Lowest energy at 3/2 flux quanta per cell in a rectangular lattice with plane group pm

A spinless charge in the infinite plane has H = (−i∇ − A)² + V, with

V = −0.1 C₁ + 0.1 C₂ + 0.1 C₃
C₁ = cos y
C₂ = cos x cos y
C₃ = cos x sin y

The coordinates are the phases bᵢ·r of the cell's reciprocal basis, so ∇² = ∂x² + 2∂y², with energies in units of ħ²b₁²/2m. Reciprocal vectors G = (h, j) have integer entries, and |G|² = h² + 2j². Lengths are in units of 1/b₁. The field B = curl A is uniform, and B times the cell's area is 2π × 3/2. Bound the bottom E₀ of the spectrum.

Bounds are rounded outwards (lower ones down, upper ones up) unless marked ≈, and the factors exp(−X/2) and √(1 − exp(−X)) below are rounded up. Percentages come from the printed numbers.

The cell's area is 4π²/√2, so B ≈ 0.33761862, and without V the Landau levels are (2n + 1)B. Term by term V ≥ −(0.1×1 + 0.1×1 + 0.1×1) = −0.3, and subdividing the cell proves V ≥ v = −0.224. Hence E₀ ≥ B + v ≥ 0.1136. By the diamagnetic inequality, E₀ is also at least its value with no field, which plane waves put above −0.0042. To mix the two, let K = (−i∇ − A)² ≥ B and write H = 0.9K + (0.1K + V). The bracket is at least the bottom of −0.1∇² + V, which plane waves put above −0.0433. So E₀ ≥ 0.9B − 0.0433 ≥ 0.2605, better than either.

Let P project on the lowest Landau level. It turns a wave exp(iG·r) into exp(−X/2) times a unitary, with X = |G|²/2B. These are the waves of V and V²:

wave | G² | sum of coefficients' sizes ≤ | X | exp(−X/2) ≤
C₁ | 2 | 1 | 2.96 | 0.228
C₂ | 3 | 1 | 4.44 | 0.109
C₃ | 3 | 1 | 4.44 | 0.109
C₄ = cos x | 1 | 1 | 1.481 | 0.477
C₅ = cos 2x | 4 | 1 | 5.92 | 0.052
C₆ = cos 2y | 8 | 1 | 11.8 | 0.003
C₇ = sin 2y | 8 | 1 | 11.8 | 0.003
C₈ = cos x cos 2y | 9 | 1 | 13.3 | 0.002
C₉ = cos x sin 2y | 9 | 1 | 13.3 | 0.002
C₁₁ = cos 2x sin 2y | 12 | 1 | 17.8 | 0.001

So ‖PVP‖ ≤ 0.1×0.228 + 0.1×0.109 + 0.1×0.109 = 0.0446. Each wave leaks out of the level with amplitude √(1 − exp(−X)), so the squared coupling to higher levels is at most (0.1×0.974 + 0.1×0.995 + 0.1×0.995)² ≤ 0.0879. It's also at most ‖PV²P‖, and
V² = 0.01 − 0.01 C₄ + 0.005 C₅ + 0.005 C₆ + 0.005 C₇ − 0.01 C₈ − 0.01 C₉ + 0.005 C₁₁
makes that at most 0.01 + 0.01×0.477 + 0.005×0.052 + 0.005×0.003 + 0.005×0.003 + 0.01×0.002 + 0.01×0.002 + 0.005×0.001 ≤ 0.0152. The two blocks of H are at least B − 0.0446 ≥ 0.29301 and 3B + v ≥ 0.78885. The 2×2 matrix with that diagonal and squared coupling 0.0152 gives E₀ ≥ 0.2640, the best so far. From above, the level's Gaussian state damps each wave by exp(−X). Centred at (1, 0)π, where C₁ ≈ 1.00, C₂ ≈ −1.00 and C₃ ≈ 0, it gives E₀ ≤ 0.3313.

The unitaries for (1, 0) and (0, 1) commute up to exp(±2πi × 2/3), so they reduce to 3×3 clock and shift matrices, times phases exp(iθ₁) and exp(iθ₂). Now let P keep N levels. At each θ, Ritz's method gives an upper bound. Any E < (2N + 1)B + v is a lower one if no eigenvalue falls below it on subtracting [PV²P − (PVP)²]/[(2N + 1)B + v − E] (Schur). The best state's energy is stationary in θ, so a grid of half-spacing δ misses it by at most ½Σ|V(G)|(|h| + |j|)²δ² ≈ 0.333δ², an allowance that the lower bounds include.

N | (2N + 1)B + v | E₀ ≥ | E₀ ≤ | width/(B − E₀) | allowance for θ | time
1 | 0.79 | 0.2937 | 0.3130 | 67% | 0.00013 | 0.9 s
2 | 1.46 | 0.3048 | 0.3128 | 28% | 0.00013 | 0.97 s
4 | 2.81 | 0.3081 | 0.3105 | 8.3% | 1.4×10⁻⁵ | 1.8 s
8 | 5.52 | 0.30867 | 0.30880 | 0.45% | 1.5×10⁻⁶ | 3.5 s
20 | 13.62 | 0.3086915 | 0.3086931 | 0.0055% | 1.5×10⁻⁶ | 9.3 s

So 0.3086915 ≤ E₀ ≤ 0.3086931, and the lattice lowers the energy by between 0.0289255 and 0.0289272. The lowest level's upper bound alone finds 85% of the proved 0.0289255. At other fields:

flux quanta | B | E₀ | B − E₀
0 | 0 | [−0.0042, −0.0041] | [0.0041, 0.0042]
1 | 0.22508 | [0.2065, 0.2068] | [0.0182, 0.0186]
3/2 | 0.33761862 | [0.3086915, 0.3086931] | [0.0289255, 0.0289272]
4 | 0.90032 | [0.8254, 0.8256] | [0.0747, 0.0750]